First hole band in a continuum model of twisted bilayer MoS₂ at 2°, with a 10 meV bias

Take a moiré period of 9.1 nm and a mass of 0.55 mₑ, rounded so that a wave p = (h, j), in reciprocal vectors 60° apart, costs 44|p|² = 44(h² + hj + j²) meV. Summing over g = (1, 0), (−1, 1), (0, −1), and with illustrative couplings, one valley's holes see −16 Σ cos(g·r + 128°) + 5 in layer 1 and −16 Σ cos(g·r − 128°) − 5 in layer 2. Tunnelling out of layer 2 multiplies by −9 Σ exp(iq·r), over q = (−1/3, −1/3), (2/3, −1/3), (−1/3, 2/3). Bloch vector k has p = k + G + K in layer 1 and k + G − K in layer 2, with K = (1/3, 1/3). G is any reciprocal vector. With bands E₁(k) ≤ E₂(k) ≤ …, bound the first one's width W and the gap Δ = min E₂ − max E₁, and test whether the band is topological.

Bounds not marked as approximate are rounded outwards (lower ones down, upper ones up), scaled squared distances up and margins down. Percentages and bounds on W and Δ come from the printed numbers.

The potential is at least −52.6 and the tunnelling at most 27 in norm, so H ≥ 44|p|² − 79.6. Using that on the waves beyond a cutoff, in the Schur complement, gives a lower matrix to set against Ritz's. At Γ and ±K, combine each wave with its turns by 120°, which takes (1, 0) to (−1, 1), and by 240°, weighted by 1, ωᵐ and ω²ᵐ, with ω = exp(2πi/3). H conserves this rotation index m, and the waves with |p|² ≤ 1/3 give these small matrices:

k | m | layer: diagonal entry | size of coupling | lowest level ≤ | with more waves
Γ | 0 | 1: 44/3 + 5 − 16 cos 128° ≈ 29.52; 2: 44/3 − 5 − 16 cos 128° ≈ 19.52 | 18 | 5.84 | [4.14, 4.15]
Γ | 1 | 1: 44/3 + 5 − 16 cos 248° ≈ 25.66; 2: 44/3 − 5 − 16 cos 248° ≈ 15.66 | 9 | 10.37 | [4.73, 4.74]
Γ | 2 | 1: 44/3 + 5 − 16 cos 8° ≈ 3.82; 2: 44/3 − 5 − 16 cos 8° ≈ −6.18 | 9 | −11.47 | [−14.68, −14.67]
K | 0 | 1: 44/3 + 5 − 16 cos 128° ≈ 29.52; 2: −5 | 9√3 | −10.99 | [−18.33, −18.32]
K | 1 | 1: 44/3 + 5 − 16 cos 8° ≈ 3.822 | – | 3.83 | [−4.18, −4.17]
K | 2 | 1: 44/3 + 5 − 16 cos 248° ≈ 25.6604 | – | 25.67 | [13.84, 13.85]
−K | 0 | 1: 5; 2: 44/3 − 5 − 16 cos 128° ≈ 19.52 | 9√3 | −4.93 | [−10.53, −10.52]
−K | 1 | 2: 44/3 − 5 − 16 cos 8° ≈ −6.178 | – | −6.17 | [−13.57, −13.56]
−K | 2 | 2: 44/3 − 5 − 16 cos 248° ≈ 15.6604 | – | 15.67 | [8.12, 8.13]

In the whole zone |k| ≤ 1/√3, and one lower matrix serves for all levels below 0 if the omitted waves lie higher:

waves | omitted waves at least | upper − lower for E₁ and E₂ at the corners
24 | 44(√(13/3) − 1/√3)² − 79.6 ≈ 20 | up to about 3.6
42 | 44(√(19/3) − 1/√3)² − 79.6 ≈ 86 | up to about 0.075
72 | 44(√(31/3) − 1/√3)² − 79.6 ≈ 226 | up to about 0.00042

The rotations and a mirror with complex conjugation leave 1/6 of the zone, a triangle with corners Γ = (0, 0), K′ = (2/3, −1/3) and K = (1/3, 1/3) (K′ is equivalent to −K). Cut it into cells, and let μ ≤ E₁ be the lower matrix's least eigenvalue. For any point c, μ − 44|k − c|² is concave in k, so its least value at the corners bounds the whole cell. With rounded entries, four triangles give E₁ ≥ −19.68:

corners | μ there | c | 44 × squared distance to c | least difference
Γ, (1/3, −1/6), (1/6, 1/6) | −14.68, −14.90, −16.52 | (0.18, 0.07) | 2.20, 1.91, 0.37 | −16.89
(1/6, 1/6), (1/3, −1/6), K | −16.52, −14.90, −18.33 | (0.33, 0.16) | 1.13, 4.65, 1.35 | −19.68
(1/3, −1/6), (1/2, 0), K | −14.90, −16.40, −18.33 | (0.33, 0.16) | 4.65, 1.21, 1.35 | −19.68
(1/3, −1/6), K′, (1/2, 0) | −14.90, −13.57, −16.40 | (0.45, −0.05) | 1.80, 2.90, 0.33 | −16.73

From above, freeze each cell's lowest state at its centre. Its energy is convex in k, so the corners prove E₁ ≤ −11.46:

corners | frozen state's energy there
Γ, (1/3, −1/6), (1/6, 1/6) | −13.10, −13.77, −14.85
(1/6, 1/6), (1/3, −1/6), K | −16.28, −11.56, −16.58
(1/3, −1/6), (1/2, 0), K | −11.46, −16.17, −16.68
(1/3, −1/6), K′, (1/2, 0) | −13.58, −11.89, −14.80

E₂ is bounded from below like E₁, after adding to the lower matrix a large multiple of the projector on the centre's lowest state, which has rank one. Conversely, E₁ ≤ −18.3256 at K, E₁ ≥ −13.5636 at −K and E₂ ≤ −10.5276 at −K, so Δ ≤ 3.0360 and W ≥ 4.7620. The slack is the distance to that, as a share of it. Now bisect the worst cell repeatedly, each half keeping its parent's bound if that is better. Here the corner values and distances aren't rounded.

triangles, at most | min E₁ ≥ | max E₁ ≤ | min E₂ ≥ | W ≤ | slack | time
4 | −19.63 | −11.46 | −10.88 | 8.17 | 72% | 0.3 s
16 | −18.34 | −13.45 | −10.53 | 4.89 | 2.7% | 1.2 s
64 | −18.3336 | −13.5633 | −10.5280 | 4.7703 | 0.17% | 2.1 s

So 4.7620 ≤ W ≤ 4.7703 and 3.0353 ≤ Δ ≤ 3.0360 meV. The band is isolated, with Δ/W ≥ 0.63, and has m = 2, 0 and 1 at Γ, K and −K. Up to sign, their sum is the Chern number modulo 3, so that is a multiple of 3, perhaps zero.

As the bias (half of which is added to layer 1, and half taken from the last layer) varies from its 10 meV, these are the lowest state's m and the least margin by which it lies below the next:

bias | Γ | K | −K
0 | 2, by 8.2 | 0, by 5.3 | 0, by 5.3
5 | 2, by 9.5 | 0, by 9.7 | 0, by 1.0
15 | 2, by 16 | 0, by 18 | 1, by 6.8
40 | 2, by 22 | 0, by 39 | 1, by 19
80 | 2, by 23 | 0, by 42 | 1, by 23

So bands 1 and 2 touch at −K between 5 and 15.